A Bose mixture of 2 + 2 particles with masses 1 and 2

In the 3D continuum (ħ = 1), 2 bosons A of mass 1 and 2 bosons B of mass 2 attract through −g/r, with g = 1 for AA, 2 for BB and 3 for AB. Bound the lowest energy E at zero total momentum.

Final and intermediate bounds are rounded outwards (lower ones down, upper ones up). Gaps come from the printed bounds.

1. Sharing the kinetic energy. Give like pairs k = (pᵢ − pⱼ)/2, and unlike ones, with i in A, k = xpᵢ − ypⱼ, where x + y = 1. Each k is conjugate to its pair's separation, so if the kinetic energy is Σ ak², H is a sum of hydrogen atoms, each at least −g²/(4a). Let S and S′ be each species' sum of p², and ±Q its total momentum. Then Σ k² is (2S − Q²)/4 over AA, (2S′ − Q²)/4 over BB, and 2x²S + 2y²S′ + 2xyQ² over AB. Matching the kinetic energy fixes the three a. The best x below comes from a scan.
x = 1/2: (5/8)(2S − Q²)/4 + (1/8)(2S′ − Q²)/4 + (3/8)(S/2 + S′/2 + Q²/2) = S/2 + S′/4,
so E ≥ −(1²/(5/8) + 2²/(1/8) + 4·3²/(3/8))/4 = −32.4.
x = 2/3: (1/3)(2S − Q²)/4 + (1/3)(2S′ − Q²)/4 + (3/8)(8S/9 + 2S′/9 + 4Q²/9) = S/2 + S′/4,
so E ≥ −(1²/(1/3) + 2²/(1/3) + 4·3²/(3/8))/4 = −27.75.

2. Local energy. For ψ > 0, E is at least the least Hψ/ψ (Barta). Take a product of e^(−cr) over pairs, with c = μg and μ the reduced mass. Every 1/r cancels, each pair leaves −c²/(2μ), and each angle leaves −w cos θ, with w the product of the corner's two c over its mass. Maximize each triangle's three angles together. With unit vectors eᵢ along the opposite sides, taken round the triangle, Σ wᵢ cos θᵢ = w₁w₂w₃(Σ 1/wᵢ² − |Σ eᵢ/wᵢ|²)/2. Drop the square, unless one 1/w outweighs the other two: then the maximum is on a line, the two larger w less the smallest. Here c = 1/2 for AA, 2 for BB and 2 for AB, and the pairs leave −1/4 − 2 − 4·3 = −57/4.
Two triangles AAB: w = 1, 1, 2 give at most (2·1 + 2·1 + 1/2)/2 = 2.25
Two triangles ABB: w = 4, 2, 2 give at most (4·2/2 + 4·2/2 + 2·2/4)/2 = 4.5
So E ≥ −57/4 − 2·2.25 − 2·4.5 = −27.75.

3. Product states. Any state bounds E from above, by −V²/(4T) after the best dilation, where V is its attraction and T its kinetic energy less the centre of mass's. N particles of mass m add N(1/m − 1/6)⟨p²⟩/2 to T. Clouds from e^(−ar) and e^(−br) have ⟨1/r₁₂⟩ = ab(a² + 3ab + b²)/(a + b)³, which is 5a/8 at a = b. For e^(−ar²/2) and e^(−br²/2) it's 2√(ab/(π(a + b))). T is 5/6 of an A's ⟨p²⟩ plus 1/3 of a B's.
With A in e^(−7r) and B in e^(−10r), T = (5/6)·49 + (1/3)·100 = 445/6 and V = 5·7/8 + 2·5·10/8 + 12·7·10·(7² + 3·7·10 + 10²)/17³ ≥ 78.255. So E ≤ −78.255²/(4·(445/6)) ≤ −20.64.
With A in e^(−7r²/2) and B in e^(−13r²/2), T = 1.5·((5/6)·7 + (1/3)·13) = 61/4 and V = (2/√π)(√(7/2) + 2·√(13/2) + 12·√4.55) ≥ 36.747. So E ≤ −36.747²/(4·(61/4)) ≤ −22.13.

Result: −27.75 ≤ E ≤ −22.13. Relative to the trial state's total binding, 22.13, the gaps are 46.4% (shared kinetic energy at x = 1/2), 25.4% (shared kinetic energy at x = 2/3) and 25.4% (local energy). Alone, each species' energy is at least −N²(N − 1)mg²/16 (Hall–Post), or −1/4 − 2 in all, so mixing gains at least 19.88.

Second case. 2 bosons A of mass 1 and 2 bosons B of mass 2 attract through −g/r, with g = 2 for AA, 1 for BB and 1 for AB.

1. Sharing the kinetic energy.
x = 1/2: (5/8)(2S − Q²)/4 + (1/8)(2S′ − Q²)/4 + (3/8)(S/2 + S′/2 + Q²/2) = S/2 + S′/4,
so E ≥ −(2²/(5/8) + 1²/(1/8) + 4·1²/(3/8))/4 = −94/15 ≥ −6.267.
x = 2/3: (1/3)(2S − Q²)/4 + (1/3)(2S′ − Q²)/4 + (3/8)(8S/9 + 2S′/9 + 4Q²/9) = S/2 + S′/4,
so E ≥ −(2²/(1/3) + 1²/(1/3) + 4·1²/(3/8))/4 = −77/12 ≥ −6.417.
x = 0.57: 0.51265(2S − Q²)/4 + 0.22265(2S′ − Q²)/4 + (3/8)(0.6498S + 0.3698S′ + 0.4902Q²) = S/2 + S′/4,
so E ≥ −(2²/0.51265 + 1²/0.22265 + 4·1²/(3/8))/4 ≥ −5.741.

2. Local energy. Here c = 1 for AA, 1 for BB and 2/3 for AB, and the pairs leave −1 − 1/2 − 4·(1/3) = −17/6.
Two triangles AAB: w = 2/3, 2/3, 2/9 give at most 2/3 + 2/3 − 2/9 ≤ 1.112
Two triangles ABB: w = 4/9, 1/3, 1/3 give at most ((4/9)·(1/3)/(1/3) + (4/9)·(1/3)/(1/3) + (1/3)·(1/3)/(4/9))/2 ≤ 0.5695
So E ≥ −17/6 − 2·1.112 − 2·0.5695 ≥ −6.197.

3. Product states. T is 5/6 of an A's ⟨p²⟩ plus 1/3 of a B's.
With A in e^(−7r) and B in e^(−9r), T = (5/6)·49 + (1/3)·81 = 407/6 and V = 2·5·7/8 + 5·9/8 + 4·7·9·(7² + 3·7·9 + 9²)/16³ ≥ 34.000. So E ≤ −34.000²/(4·(407/6)) = −1734/407 ≤ −4.260.
With A in e^(−5r²/2) and B in e^(−4r²), T = 1.5·((5/6)·5 + (1/3)·8) = 41/4 and V = (2/√π)(2·√(5/2) + √4 + 4·√(40/13)) ≥ 13.742. So E ≤ −13.742²/(4·(41/4)) ≤ −4.605.

Result: −5.741 ≤ E ≤ −4.605. Relative to the trial state's total binding, 4.605, the gaps are 36.1% (shared kinetic energy at x = 1/2), 39.3% (shared kinetic energy at x = 2/3), 24.7% (shared kinetic energy at x = 0.57) and 34.6% (local energy). Alone, each species' energy is at least −N²(N − 1)mg²/16 (Hall–Post), or −1 − 1/2 in all, so mixing gains at least 3.105.

Third case. 2 bosons A of mass 1 and 2 bosons B of mass 2 attract through −g/r, with g = 3 for AA, 2 for BB and 1 for AB.

1. Sharing the kinetic energy.
x = 1/2: (5/8)(2S − Q²)/4 + (1/8)(2S′ − Q²)/4 + (3/8)(S/2 + S′/2 + Q²/2) = S/2 + S′/4,
so E ≥ −(3²/(5/8) + 2²/(1/8) + 4·1²/(3/8))/4 = −214/15 ≥ −14.27.
x = 2/3: (1/3)(2S − Q²)/4 + (1/3)(2S′ − Q²)/4 + (3/8)(8S/9 + 2S′/9 + 4Q²/9) = S/2 + S′/4,
so E ≥ −(3²/(1/3) + 2²/(1/3) + 4·1²/(3/8))/4 = −149/12 ≥ −12.42.
x = 0.6: 0.46(2S − Q²)/4 + 0.26(2S′ − Q²)/4 + (3/8)(0.72S + 0.32S′ + 0.48Q²) = S/2 + S′/4,
so E ≥ −(3²/0.46 + 2²/0.26 + 4·1²/(3/8))/4 ≥ −11.41.

2. Local energy. Here c = 3/2 for AA, 2 for BB and 2/3 for AB, and the pairs leave −9/4 − 2 − 4·(1/3) = −67/12.
Two triangles AAB: w = 1, 1, 2/9 give at most 1 + 1 − 2/9 ≤ 1.778
Two triangles ABB: w = 4/9, 2/3, 2/3 give at most ((2/3)·(2/3)/(4/9) + (2/3)·(4/9)/(2/3) + (2/3)·(4/9)/(2/3))/2 ≤ 0.9445
So E ≥ −67/12 − 2·1.778 − 2·0.9445 = −6617/600 ≥ −11.03.

3. Product states. T is 5/6 of an A's ⟨p²⟩ plus 1/3 of a B's.
With A in e^(−5r) and B in e^(−7r), T = (5/6)·25 + (1/3)·49 = 223/6 and V = 3·5·5/8 + 2·5·7/8 + 4·5·7·(5² + 3·5·7 + 7²)/12³ ≥ 32.627. So E ≤ −32.627²/(4·(223/6)) ≤ −7.16.
With A in e^(−5r²/2) and B in e^(−9r²/2), T = 1.5·((5/6)·5 + (1/3)·9) = 43/4 and V = (2/√π)(3·√(5/2) + 2·√(9/2) + 4·√(45/14)) ≥ 18.231. So E ≤ −18.231²/(4·(43/4)) ≤ −7.72.

Result: −11.03 ≤ E ≤ −7.72. Relative to the trial state's total binding, 7.72, the gaps are 84.8% (shared kinetic energy at x = 1/2), 60.9% (shared kinetic energy at x = 2/3), 47.8% (shared kinetic energy at x = 0.6) and 42.9% (local energy). Alone, each species' energy is at least −N²(N − 1)mg²/16 (Hall–Post), or −9/4 − 2 in all, so mixing gains at least 3.47.